Quantum free energy of two quartic oscillators with a biquadratic coupling at T = 1/2

With ħ and Boltzmann's constant 1, H = (p_x² + p_y²)/2 + V on the whole plane, and V = (1/2)x² + 2y² + (1/4)x⁴ + (1/4)y⁴ + (1/2)x²y². Bound F = −T ln Z, where Z = tr e^(−H/T).

Bounds are rounded outwards (lower ones down, upper ones up), and the gaps between them come from the printed numbers, unless stated otherwise.

Take a Gaussian state centred at 0 with covariances [9/25, 0; 0, 6/25] in position and [7/8, 0; 0, 9/8] in momentum. By Wick, ⟨x⁴⟩ = 243/625, ⟨x²y²⟩ = 54/625, ⟨y⁴⟩ = 108/625, ⟨x²⟩ = 9/25 and ⟨y²⟩ = 6/25, so ⟨H⟩ = 1 + 243/2500 + 27/625 + 27/625 + 9/50 + 12/25 = 4609/2500. The covariances' product has eigenvalues (n + ½)² = 27/100, 63/200, and those Bose occupations give the entropy S = Σ[(n + 1)ln(n + 1) − n ln n] ≈ 0.3311. Any state has ⟨H⟩ − TS ≥ F (Gibbs–Bogoliubov), so F ≤ 1.6781.

Oscillator states |n,m⟩ of frequencies 3/2 and 9/4 have ⟨H⟩ = (1/6)n² + (4/27)nm + (2/27)m² + (143/108)n + (467/216)m + 737/432, whose lowest values are 1.706, 3.197, 3.942, 5.021, 5.581, 6.326. By Peierls's inequality their Boltzmann factors sum to at most Z, so all those with n, m ≤ 17 together give F ≤ 1.6750.

From below, V = (3/4)x² + (17/8)y² − 5/64 + P with P = (1/4)(x² − 1/2)² + (1/4)(y² − 1/4)² + (1/2)(xy)² ≥ 0. Dropping P lowers every level, and leaves a harmonic well with floor −5/64 and ω² = 3/2, 17/4. The floor plus Σ T ln(2 sinh(ω/2T)), about −0.0781 + 0.5672 + 1.0226, gives F ≥ 1.5117.

Golden–Thompson, tr e^(A+B) ≤ tr e^A e^B, puts F above its classical value: Z ≤ (T/2π) ∫e^(−V/T). The first factor is 0.07958, and interval arithmetic puts the integral at most 1.2512, so F ≥ 1.1534.

Jensen's inequality for paths about their centroid (Feynman–Hibbs) smears V with variance 1/(12T) = 1/6 into (1/4)x⁴ + (1/2)x²y² + (1/4)y⁴ + (5/6)x² + (7/3)y² + 17/36. The same formula then bounds Z from below, with an integral of at least 0.3861, so F ≤ 1.7414.

Another split, picked for its gap in a larger basis, is V = 2x² + 3y² − 13/4 + P with P = (1/4)(x² − 3)² + (1/4)(y² − 2)² + (1/2)(xy)². Now keep P, and let Π project on the harmonic well's states of few quanta. The levels of ΠHΠ bound F from above. Replacing P by the smaller PΠ(ΠPΠ)⁻¹ΠP (Bazley–Fox) bounds it from below, and changes only finitely many harmonic levels, so the rest sum exactly. Gaps are relative to the estimated mean energy above V's minimum, Δ ≈ 1.81.
quanta | states | F ≥ | F ≤ | gap/Δ | time
1 | 3 | 1.568 | 1.719 | 8.3% | <0.01 s
2 | 6 | 1.6655 | 1.6743 | 0.49% | <0.01 s
4 | 15 | 1.66990 | 1.67037 | 0.026% | <0.01 s
6 | 28 | 1.670019 | 1.670045 | 0.0014% | <0.01 s
8 | 45 | 1.6700241 | 1.6700272 | 0.00017% | <0.01 s
12 | 91 | 1.6700248 | 1.6700249 | 5.5×10⁻⁶% | 0.03 s
With 15 states the first levels lie in [1.7024, 1.7026], [3.169, 3.175], [3.931, 3.936], [4.88, 4.90], [5.51, 5.53], [6.292, 6.302]. With the first split, 45 states would leave an unrounded gap of 0.0030% of Δ.

These are the bounds on F over a range of temperatures, with each simple method's parameters chosen anew.
T | harmonic: F ≥ | classical: F ≥ | 91 states | Gaussian: F ≤ | Peierls: F ≤ | Hibbs: F ≤
1 | 1.092 | 1.035 | [1.347, 1.348] | 1.367 | 1.360 | 1.361
1/2 | 1.511 | 1.153 | [1.670, 1.671] | 1.679 | 1.675 | 1.742
1/4 | 1.563 | 0.902 | [1.701, 1.702] | 1.707 | 1.706 | 2.076
1/8 | 1.566 | 0.617 | [1.702, 1.703] | 1.707 | 1.707 | 3.277